Frustrating spins 1/2 on an offset stack of two triangles

All 6 sites have spin s = 1/2. H = Σ J Sᵢ·Sⱼ over 9 bonds:
J = 2 on 1–2, 2–3, 4–5, 5–6
J = 1 on 2–4, 3–5
J = x on 1–3, 3–4, 4–6
As x rises from 0, bound the first point x* at which the ground state's total spin changes.

Bounds are rounded outwards (lower ones down, upper ones up), and the intercepts and slopes of the states' lines are rounded up. Percentages come from the printed bounds.

Write H = A + xB. For x ≤ 0, Lieb–Mattis applies to the sublattices {1,3,4,6} and {2,5}, of spins 4×1/2 = 2 and 2×1/2 = 1, so S = 1. Let E be the lowest energy with S = 1, and F that of the other 3 sectors. Certified diagonalization (<0.1 s) gives, at x = 0:
S | multiplets | energy ≥ | slope ⟨B⟩ ≤
0 | 5 | −3.773 | 0.353
1 | 9 | −4.278 | 0.708
2 | 5 | −1.323 | 0.723
3 | 1 | 2.499 | 0.751

Split B into solvable pieces, with S(…) summing spins:
  0.5 S₃·S(1,4) ≥ −0.5×(1/2)×(1 + 1) = −0.5; likewise S₄·S(3,6)
  0.5 S₁·S₃ ≥ −0.5×(1/2)×(1/2 + 1) = −0.375; likewise S₄·S₆
Pairs in several pieces get their full J: 2×0.5 = 1 on 1–3, 3–4 (and pairs equivalent by symmetry). So B ≥ −2×0.5 − 2×0.375 = −1.75. By Weyl, F ≥ −3.773 − 1.75x while E's state at x = 0 gives E ≤ −4.277 + 0.708x, so x* ≥ 0.504/2.458 ≥ 0.205.

E and F are concave, so they lie above their chords and below their states' lines ⟨A⟩ + x⟨B⟩. The spin holds while one of E's lines is under F's chords, and has changed once one of F's lines is under E's chords. A coarse scan first finds the spin changed at x = 1, so start there.
x = 1: E ≥ −3.58 with line −4.262 + 0.683x, and F ≥ −3.751 (S = 0) with line −2.999 − 0.749x.
  −4.262 + 0.683x minus F's chord is −0.489 at 0 and 0.172 at 1, so x* ≥ 1×0.489/0.661 ≥ 0.73.
  −2.999 − 0.749x minus E's chord is 1.279 at 0 and −0.168 at 1, so x* ≤ 1×1.279/1.447 ≤ 0.89.
x = 0.8: E ≥ −3.718 with line −4.27 + 0.692x, and F ≥ −3.635 (S = 0) with line −3.346 − 0.36x.
  [0, 0.8] is safe: at worst, at 0.8, −3.716 < −3.635.
  −4.27 + 0.692x minus F's chord is −0.0814 at 0.8 and 0.173 at 1, so x* ≥ 0.8 + 0.2×0.0814/0.2544 ≥ 0.863.
  −3.346 − 0.36x minus E's chord is 0.084 at 0.8 and −0.126 at 1, so x* ≤ 0.8 + 0.2×0.084/0.21 ≤ 0.880.
x = 0.89: E ≥ −3.6552 with line −4.2676 + 0.6883x, and F ≥ −3.6766 (S = 0) with line −3.1694 − 0.5698x.
  −4.2676 + 0.6883x minus F's chord is −0.08196 at 0.8 and 0.021587 at 0.89, so x* ≥ 0.8 + 0.09×0.08196/0.103547 ≥ 0.8712.
  −3.1694 − 0.5698x minus E's chord is 0.09276 at 0.8 and −0.021322 at 0.89, so x* ≤ 0.8 + 0.09×0.09276/0.114082 ≤ 0.8732.

So 0.8712 ≤ x* ≤ 0.8732. The width is 0.23% of the lower end, and Weyl's bound reached 24% of that end. To first order in x, S = 0 would cross at (−3.773 + 4.278)/(0.708 − 0.353) ≈ 1.42. Classical spins start to cant near 0.800. Further diagonalization finds a ground state with S = 0 at x = 0.875, 1, 1.5, 2, 3, 5 and 10.